The mixture A₁₀B₅ in a two-dimensional trap, with Gaussian forces

Ten bosons A of mass 4 and five bosons B of mass 3 move in ℝ², each with p²/2m + ½mx² (ħ = ω = 1). A pair at distance r has V = −0.4 exp(−r²/4) for AA, V = −0.8 exp(−r²/4) for AB and V = 0.2 exp(−r²/4) for BB. E is the ground-state energy.

Bounds, including those on the pairs' levels, are rounded outwards (lower ones down, upper ones up). The gap and percentages come from the printed numbers.

The total mass is 40 + 15 = 55. Post's identity makes H − 1 a sum of pair terms ½wp² + ½kr² + V, with k = mm′/55 and w = (m + m′)²/(55mm′). Bazley's projection certifies their levels.
pair | number | k | w | √(wk) | first order | level ≥
AA | 45 | 16/55 | 4/55 | 0.1455 | 0.1455 − 0.3556 | −0.2146
AB | 50 | 12/55 | 49/660 | 0.1273 | 0.1273 − 0.6982 | −0.5917
BB | 10 | 9/55 | 4/55 | 0.1091 | 0.1091 + 0.1714 | 0.2771
So E ≥ 1 − 45 × 0.2146 − 50 × 0.5917 + 10 × 0.2771 = −35.4710.

The internal kinetic energy of A₁₀ and B₅ can be reshared, since any normalized mix of pᵢ − P/N, pⱼ − P′/N′ and two species' relative momentum is conjugate to r, with P and P′ their total momenta. A share s from N bosons of total mass M gives like pairs w = 4s/M, and n unlike pairs √w = Σ√(s(N − 1)²/Mn) + √((M + M′)²/55MM′n). A gives 0.627 (was 8/11) to AA and 0.373 (was 3/11) to AB; B gives 0.929 (was 8/11) to AB and 0.071 (was 3/11) to BB (0.32 s to optimize).
pair | w, rounded down | √(wk) | first order | level ≥
AA | 0.627 × 1/10 ≥ 0.062700 | 0.1351 | 0.1351 − 0.3584 | −0.2276
AB | [√(0.373 × 81/2000) + √(0.929 × 8/375) + √(11/6000)]² ≥ 0.093945 | 0.1432 | 0.1432 − 0.6873 | −0.5664
BB | 0.071 × 4/15 ≥ 0.018933 | 0.05566 | 0.0557 + 0.1843 | 0.2375
Now E ≥ 1 − 45 × 0.2276 − 50 × 0.5664 + 10 × 0.2375 = −35.1870.

From above take exp(−½Σar²), with a = 0.37 for AA, 0.35 for AB and 0.15 for BB. A pair has ⟨r²⟩ = R and ⟨exp(−r²/4)⟩ = (1 + R/4)^(−1), where R is its resistance in a network of conductances a. Modes within A have stiffness 10 × 0.37 + 5 × 0.35 = 5.45 and within B have stiffness 10 × 0.35 + 5 × 0.15 = 4.25. Energies are rounded up.
pair | R | (1/2)a(1/m + 1/m′) | (1/2)kR | ⟨V⟩ | all such pairs
AA | 2/5.45 ≈ 0.3669725 | 0.0925000 | 0.0533779 | −0.3663865 | −9.9228870
AB | (9/10)/5.45 + (4/5)/4.25 + 1/17.50 ≈ 0.4105158 | 0.1020834 | 0.0447836 | −0.7255387 | −28.9335850
BB | 2/4.25 ≈ 0.470588 | 0.0500000 | 0.0385027 | 0.1789474 | 2.6745010
With the centre of mass, E ≤ −35.1819.

So −35.1870 ≤ E ≤ −35.1819. The gap 0.0051 is 0.0093% of the trial state's Σ|⟨V⟩| = 54.6, and resharing closed 98% of Post's. Gaussians of the unrounded widths overshoot the reshared levels by totals of 0.0009 for AA, 0.0034 for AB and 0.0007 for BB, leaving 0.0001 for the trial state's extra kinetic energy and rounding. Attraction wins, as E is below the free 15. Without the trap this state has internal energy −41.208 or less, so some of the atoms bind by themselves.

Changing only AB gives:
V for AB | A's share to AB | Post | reshared | upper
0.8 exp(−r²/4) | 0.037 | 31.999 | 32.748 | 33.666
−0.4 exp(−r²/4) | 0.29 | −17.291 | −17.176 | −17.168
−1.6 exp(−r²/4) | 0.492 | −72.501 | −71.749 | −71.740